Sum-rule bounds on the Van Vleck susceptibility of trans-HGeOH

HGeOH is a chain H–Ge–O–H′ with dihedral angle τ (0° is cis), with z pointing from Ge to O and H in the yz plane on the +y side. It has Ge–H = 1.61 Å, Ge–O = 1.80 Å, O–H′ = 0.97 Å, ∠HGeO = 93°, ∠H′OGe = 111° and τ = 180°. Ĥ is the Coulomb Hamiltonian of 8 electrons (34 more are frozen) in 8 orbitals: 14a′² 15a′² 5a″² 16a′² of Hartree–Fock (RHF) in aug-cc-pVDZ, and the 4 virtual combinations spanning their coupled response to a magnetic field along y. Its rounded integrals define a finite-basis problem, not the continuum one. Energies are in Eh, with totals counted from E(RHF) = −2151.368 Eh. The Fock levels are 14a′ −0.596 (64% on O), 15a′ −0.508 (40% on O), 5a″ −0.503 (93% on O), 16a′ −0.341 (70% on Ge), v₁ 0.052 (93% on Ge), v₂ 0.510, v₃ 0.833 and v₄ 1.056. Percentages are uncertified weights of orbitals on atoms and, below, of vectors in excitations i → a of the RHF determinant (only the largest are listed).

ψ is the lowest of 900 ¹A′ states (in Cs). An excited state n, at ω above it, has strength s = |⟨n|L_y|ψ⟩|², with the electrons' angular momentum taken about the centre of nuclear charge. Bound ξ_yy = ½Σs/ω in atomic units, from the sums m_k = Σsωᵏ, which are expectation values in ψ, and a sharp floor under ω. Bounds are rounded outwards. Widths are taken from the printed bounds; other table entries, intermediate steps and diagnostics use unrounded values.

L_y takes ψ into 864 excited ¹A″ states, as 44% 5a″ → v₃, 23% 14a′ → v₄ and 7.6% 15a′ → v₄. The lowest (98% 16a′ → v₁) has ω ≥ Δ = 0.170. Both ψ and Δ come from an untimed diagonalization, and are then verified. The sums are m₀ = 20.6809, m₁ = 21.8310, m₂ = 25.0230 and m₃ = 29.7488. Putting every ω at Δ gives Unsöld's ξ_yy ≤ ½m₀/Δ = 10.340/0.170 ≈ 60.9. The mean is a₁ = m₁/m₀ = 1.0556, so by convexity ξ_yy ≥ 10.340/1.0556 ≈ 9.79. With the variance b₁² = m₂/m₀ − a₁² ≈ 0.0956, the worst case is a 2×2 matrix with elements a₁, b₁ and a* that has one level at Δ. That needs a* = 0.170 + 0.0956/(1.0556 − 0.170) ≈ 0.278, so ξ_yy ≤ 10.340/(1.0556 − 0.0956/0.2780) < 14.54. From m₃ the true element is a₂ ≈ 0.6301, and 10.340/(1.0556 − 0.0956/0.6301) ≈ 11.4 is a lower bound again. In general the sums through m_2k fix k Lanczos steps, and ξ_yy = ½m₀/(a₁ − b₁²/(a₂ − b₂²/…)). As the derivatives of 1/ω alternate in sign, this is too low when cut off after a_k (Gauss), and too high when closed by the a* that puts a pole at Δ (Radau):
k | a_k | b_k | a* | ξ_yy ≥ | ≤ | width/middle
1 | 1.056 | 0.3093 | 0.2780 | 9.79 | 14.54 | 39%
2 | 0.6301 | 0.4233 | 0.6789 | 11.4 | 13.1 | 14%
3 | 1.164 | 0.6557 | 1.057 | 12.09 | 12.73 | 5.2%
4 | 2.071 | 0.9163 | 0.9979 | 12.31 | 12.58 | 2.2%
5 | 2.271 | 1.209 | 1.319 | 12.38 | 12.51 | 1.0%
6 | 2.003 | 0.9337 | 1.445 | 12.434 | 12.489 | 0.44%
7 | 2.292 | 1.316 | 2.216 | 12.459 | 12.485 | 0.21%
8 | 3.121 | 1.200 | 1.762 | 12.4727 | 12.4824 | 0.078%
9 | 2.774 | 1.586 | 2.656 | 12.4776 | 12.4818 | 0.034%

The 9 steps take 14 ms. At k = 2, Gauss puts the rounded strengths 4.48 at 0.467 and 16.20 at 1.218, and Radau 1.39 at 0.170, 8.61 at 0.891 and 10.68 at 1.303. The uncertified spectrum's main lines are 0.688 at 0.170 (98% 16a′ → v₁), 5.14 at 0.979 (87% 5a″ → v₃) and 6.60 at 1.231 (41% 15a′ → v₄). Radau's pole at Δ gives 31% of its bound, and the real level 16% of ξ_yy. The upper side has 34% of the unrounded slack.

For comparison, coupled Hartree–Fock with all electrons and all of aug-cc-pVDZ gives ξ_yy = 17.1 (uncertified).

Changing Ge–O from 1.80 Å, with new orbitals:
Ge–O | Δ | m₀ | a₁ | b₁ | ξ_yy at k = 1 | at k = 9
1.60 Å | 0.169 | 16.14 | 1.083 | 0.341 | [7.44, 11.69] | [9.6878, 9.6913]
2.10 Å | 0.170 | 29.85 | 1.031 | 0.271 | [14.4, 20.1] | [17.9972, 18.0023]
2.40 Å | 0.162 | 38.83 | 0.9989 | 0.262 | [19.4, 27.1] | [23.9604, 23.9657]

So ξ_yy rises at each step from 1.60 Å to 2.40 Å.